Three quarks of masses 3/2, 3/2 and 15 with a Coulomb strength of 1/4

In the 3D continuum (ħ = 1), with no exchange symmetry imposed, H = p₁²/3 + p₂²/3 + p₃²/30 + Σ (rᵢⱼ − 1/(4rᵢⱼ)). Bound the lowest energy E at zero total momentum.

Final and intermediate bounds are rounded outwards (lower ones down, upper ones up), with their coefficients rounded in the safe direction. Gaps come from the printed numbers.

1. Sharing the kinetic energy. Each of these momenta is conjugate to its pair's separation, and is squared using p₁ + p₂ + p₃ = 0:
k₁₂ = p₁/2 − p₂/2, k₁₂² = p₁²/2 + p₂²/2 − p₃²/4
k₁₃ = 3p₁/4 − p₃/4, k₁₃² = 3p₁²/4 − 3p₂²/16 + p₃²/4
k₂₃ = 3p₂/4 − p₃/4, k₂₃² = −3p₁²/16 + 3p₂²/4 + p₃²/4
The kinetic energy is at least 0.379k₁₂² + 0.255k₁₃² + 0.255k₂₃², term by term:
p₁²: (1/2)·0.379 + (3/4)·0.255 − (3/16)·0.255 ≤ 1/3
p₂²: (1/2)·0.379 − (3/16)·0.255 + (3/4)·0.255 ≤ 1/3
p₃²: −(1/4)·0.379 + (1/4)·0.255 + (1/4)·0.255 ≤ 1/30

2. The pairs. H is at least the sum of three pair Hamiltonians, each its ak² plus its potential. If φu > 0 and Q = r(h − ε)(φu)/φ ≥ 0, then h ≥ ε, by Barta's inequality. The polynomial u is the series solution of Q = 0, cut off and rounded down.
As 0.379 ≥ 1/2.64, pair 12 is at least h/2.64, with h = −∇² − 0.66/r + 2.64r.
ε = 3.57, φ = exp(−2.8r): Q = −ru″ − (2 − 5.6r)u′ + (4.94 − 11.41r + 2.64r²)u.
Then u = 1 + 2.47r + 2.437r² + 1.149r³ gives Q ≥ 0.0018r + 0.00248r² + 3.6938r³ − 6.6765r⁴ + 3.0333r⁵ ≥ 0, as 6.6765² ≤ 4·3.6938·3.0333.
As 0.255 ≥ 1/3.93, pairs 13 and 23 are each at least h/3.93, with h = −∇² − 0.9825/r + 3.93r.
ε = 4.31, φ = exp(−3.2r): Q = −ru″ − (2 − 6.4r)u′ + (5.4175 − 14.55r + 3.93r²)u.
Then u = 1 + 2.708r + 2.908r² + 1.458r³ gives Q ≥ 0.0015 + 0.00379r + 0.00909r² + 4.2233r³ − 9.7855r⁴ + 5.7299r⁵ ≥ 0, as 9.7855² ≤ 4·4.2233·5.7299.
So E ≥ 3.57/2.64 + 4.31/3.93 + 4.31/3.93 ≥ 3.545.

3. A Gaussian. Take ψ = exp(−(r₁₂² + 3r₁₃² + 3r₂₃²)/2), and read its coefficients as conductances, with Laplacian
L = [4, −1, −3; −1, 4, −3; −3, −3, 6].
With node 3 grounded, its inverse is [4, 1; 1, 4]/15.
The resistances Rᵢⱼ are 6 (12), 4 (13) and 4 (23), over 15. Each component of rᵢⱼ has the variance Rᵢⱼ/2, so ⟨r⟩ = 2√(R/π) and ⟨1/r⟩ = 2/√(πR), while ⟨pᵢ²⟩ = 3Lᵢᵢ/2. The kinetic energy is (3/4)(4/(3/2) + 4/(3/2) + 6/15) = 4.3, Σ⟨1/r⟩ = 2√(15/π)·(1/√6 + 1/√4 + 1/√4) ≥ 6.1543, and Σ⟨r⟩ = 2(√6 + √4 + √4)/√(15π) ≤ 1.8791.

4. The upper bound. Stretching that state by t gives ⟨H⟩ ≤ 4.3/t² + 1.8791t − 1.5385/t. At t = 1.5, E ≤ 3.705.

Result: 3.545 ≤ E ≤ 3.705. The gap is 8.4% of the trial state's kinetic energy, 4.3/1.5² ≈ 1.91. Exact pair levels, which guided each ε, would give 3.642, and a basis of Gaussians gives 3.666 (both uncertified).

Second case. With no exchange symmetry imposed, H = p₁²/3 + p₂²/3 + p₃²/30 + Σ (rᵢⱼ − 0.6/rᵢⱼ).

1. Sharing the kinetic energy. As in the last case.

2. The pairs.
As 0.379 ≥ 1/2.64, pair 12 is at least h/2.64, with h = −∇² − 1.584/r + 2.64r.
ε = 2.30, φ = exp(−3r): Q = −ru″ − (2 − 6r)u′ + (4.416 − 11.3r + 2.64r²)u.
Then u = 1 + 2.208r + 1.949r² + 0.8070r³ gives Q ≥ 0.004528r + 0.000384r² + 1.8951r³ − 3.9738r⁴ + 2.1304r⁵ ≥ 0, as 3.9738² ≤ 4·1.8951·2.1304.
As 0.255 ≥ 1/3.93, pairs 13 and 23 are each at least h/3.93, with h = −∇² − 2.358/r + 3.93r.
ε = 1.93, φ = exp(−3.1r): Q = −ru″ − (2 − 6.2r)u′ + (3.842 − 11.54r + 3.93r²)u.
Then u = 1 + 1.92r + 1.29r² gives Q ≥ 0.002 + 0.00064r + 2.725r² − 7.341r³ + 5.069r⁴ ≥ 0, as 7.341² ≤ 4·2.725·5.069.
So E ≥ 2.30/2.64 + 1.93/3.93 + 1.93/3.93 ≥ 1.853.

3. A Gaussian. As in the last case.

4. The upper bound. Stretching that state by t gives ⟨H⟩ ≤ 4.3/t² + 1.8791t − 3.6925/t. At t = 1.27, E ≤ 2.145.

Result: 1.853 ≤ E ≤ 2.145. The gap is 10.9% of the trial state's kinetic energy, 4.3/1.27² ≈ 2.67. Exact pair levels would give 1.963, and a basis of Gaussians gives 2.024 (both uncertified).